Magnetization steps of spins 1 on a trivalent cage of 6 quadrilaterals and 5 hexagons

All 18 sites have spin s = 1. H = Σ J Sᵢ·Sⱼ over 27 bonds:
J = 1 on the path 1–2–…–18, 1–4, 1–6, 2–9, 3–18, 5–14, 7–12, 8–11, 10–17, 13–16, 15–18
Bound the lowest energy E(S) of each total spin. With M the total Sᶻ, which M are provably the ground state's in H − hM?

Bounds on E(S) are rounded outwards (lower ones down, upper ones up). Gaps, steps and percentages come from the printed numbers.

The polarized state has E(18) = 27×1 = 27. A magnon Σ uᵢS⁻ᵢ lowers this by ε if εuᵢ = Σⱼ J sⱼ(uᵢ − uⱼ). Here Σⱼ J sⱼ is 3 on every site, which leads to ε(ε − 1)(ε − 2)²(ε − 3)²(ε − 4)²(ε − 5)(ε − 6)(ε⁴ − 12ε³ + 48ε² − 72ε + 30)² = 0. The largest ε is 6. With each spin split into 2s spins 1/2, magnons are bosons whose hard cores and SᶻSᶻ repulsion (J > 0) only raise the energy, so E(18 − k) ≥ 27 − 6k, and ε is the saturation field. A mode with this ε has u = 1 on {1,3,5,7,9,11,13,15,17} and −1 on {2,4,6,8,10,12,14,16,18}.

For S = 5, split H − M into solvable pieces and their symmetry images, whose minima add up to a lower bound. S(A) sums the spins on the sites A, and a ⊗ b → c gives the sizes of two spins and of their sum. M′ is a piece's own M:
  0.5 S₂·S₉ − 0.5M′ is least at 1 ⊗ 1 → 0: 0.5×(−2) − 0.5×0 = −1; likewise S₃·S₁₈, S₅·S₁₄, S₆·S₇, S₁₀·S₁₇ and S₁₂·S₁₃
  0.25 S₁·S(2,6) is least at 1 ⊗ 2 → 1: 0.25×(−3) = −0.75; likewise S₄·S(3,5), S₈·S(7,9), S₁₁·S(10,12), S₁₅·S(14,18) and S₁₆·S(13,17)
  0.25 S₂·S(1,3,9) is least at 1 ⊗ 3 → 2: 0.25×(−4) = −1 [12 images]
  0.5 S(1,3)·S(2,4) − 0.5M′ is least at 2 ⊗ 2 → 0: 0.5×(−6) − 0.5×0 = −3 [6 images]
Bonds in several pieces get their full J: 0.5 + 2×0.25 = 1 on 1–2, 2–3, 2–9; 2×0.5 = 1 on 1–4 (and bonds equivalent by symmetry). The pieces' fields total 2×0.5 = 1 on every site. The sum is −6×1 − 6×0.75 − 12×1 − 6×3 = −40.5, so at M = S, E(S) ≥ −40.5 + S.

A moment bound minimizes ⟨H⟩ requiring only ⟨O†O⟩ ≥ 0 for spin polynomials O of a given degree, and that S² acts as S(S+1) in the moments used. From degree 2 it also uses two facts about a sector's lowest state: ⟨[H, Sᵢ·Sⱼ×Sₖ]⟩ = 0, and ⟨[O, [H, O]]⟩ ≥ 0 for O = Σ c Sᵢ·Sⱼ. At S = 5 the sizes are 19 (<0.1 s) and 1084 (6 s) moments. Certified bounds on E(S), with the pieces retuned for each S:
S | multiplets | magnons ≥ | pieces ≥ | degree 1 ≥ | degree 2 ≥ | trial ≤
17 | 17 | 21.000 | 21.000 | −3.001 | 20.693 | 21.000
16 | 153 | 15.000 | 15.000 | −8.667 | 14.723 | 15.216
15 | 951 | 9.000 | 9.000 | −14.001 | 9.084 | 9.691
14 | 4539 | 3.000 | 3.000 | −19.001 | 3.778 | 4.464
13 | 17,595 | −3.000 | −3.000 | −23.667 | −1.193 | −0.456
12 | 57,324 | −9.000 | −9.000 | −28.001 | −5.826 | −5.062
11 | 160,548 | −15.000 | −14.000 | −32.001 | −10.120 | −9.348
10 | 392,598 | −21.000 | −19.000 | −35.667 | −14.072 | −13.308
9 | 847,382 | −27.000 | −24.000 | −39.001 | −17.678 | −16.937
8 | 1,626,322 | −33.000 | −27.000 | −42.001 | −20.937 | −20.232
7 | 2,787,966 | −39.000 | −30.000 | −44.667 | −23.846 | −23.187
6 | 4,276,350 | −45.000 | −33.000 | −47.001 | −26.402 | −25.795
5 | 5,860,206 | −51.000 | −35.500 | −49.001 | −28.600 | −28.053
4 | 7,131,024 | −57.000 | −36.000 | −50.667 | −30.436 | −29.952
3 | 7,596,144 | −63.000 | −36.000 | −52.001 | −31.907 | −31.486
2 | 6,857,307 | −69.000 | −36.000 | −53.001 | −33.007 | −32.645
1 | 4,805,595 | −75.000 | −36.000 | −53.667 | −33.736 | −33.423
0 | 1,730,787 | −81.000 | −36.000 | −54.001 | −34.093 | −33.814

Relative to the spectrum's width, about 27 + 33.814 = 60.814, the worst gaps to the trial energies are 78% for magnons (at S = 0), 12% for pieces (at S = 5), 39% for degree 1 (at S = 17) and 1.3% for degree 2 (at S = 11).

M = S is lowest wherever its trial energy − hS is below the lower bound − hS′ of every other spin S′. That proves these steps below saturation:
  M = 0 between h = 0 and −33.736 + 33.814 = 0.078
This, at M = 0, spans 1.3% of the saturation field. The table leaves M = 1, 2, 3, 4, 5, 6, 7, 8, 9, 10, 11, 12, 13, 14, 15, 16 and 17 undecided. The graph is bipartite, so Lieb–Mattis gives S = 0 at h = 0 without any numerics.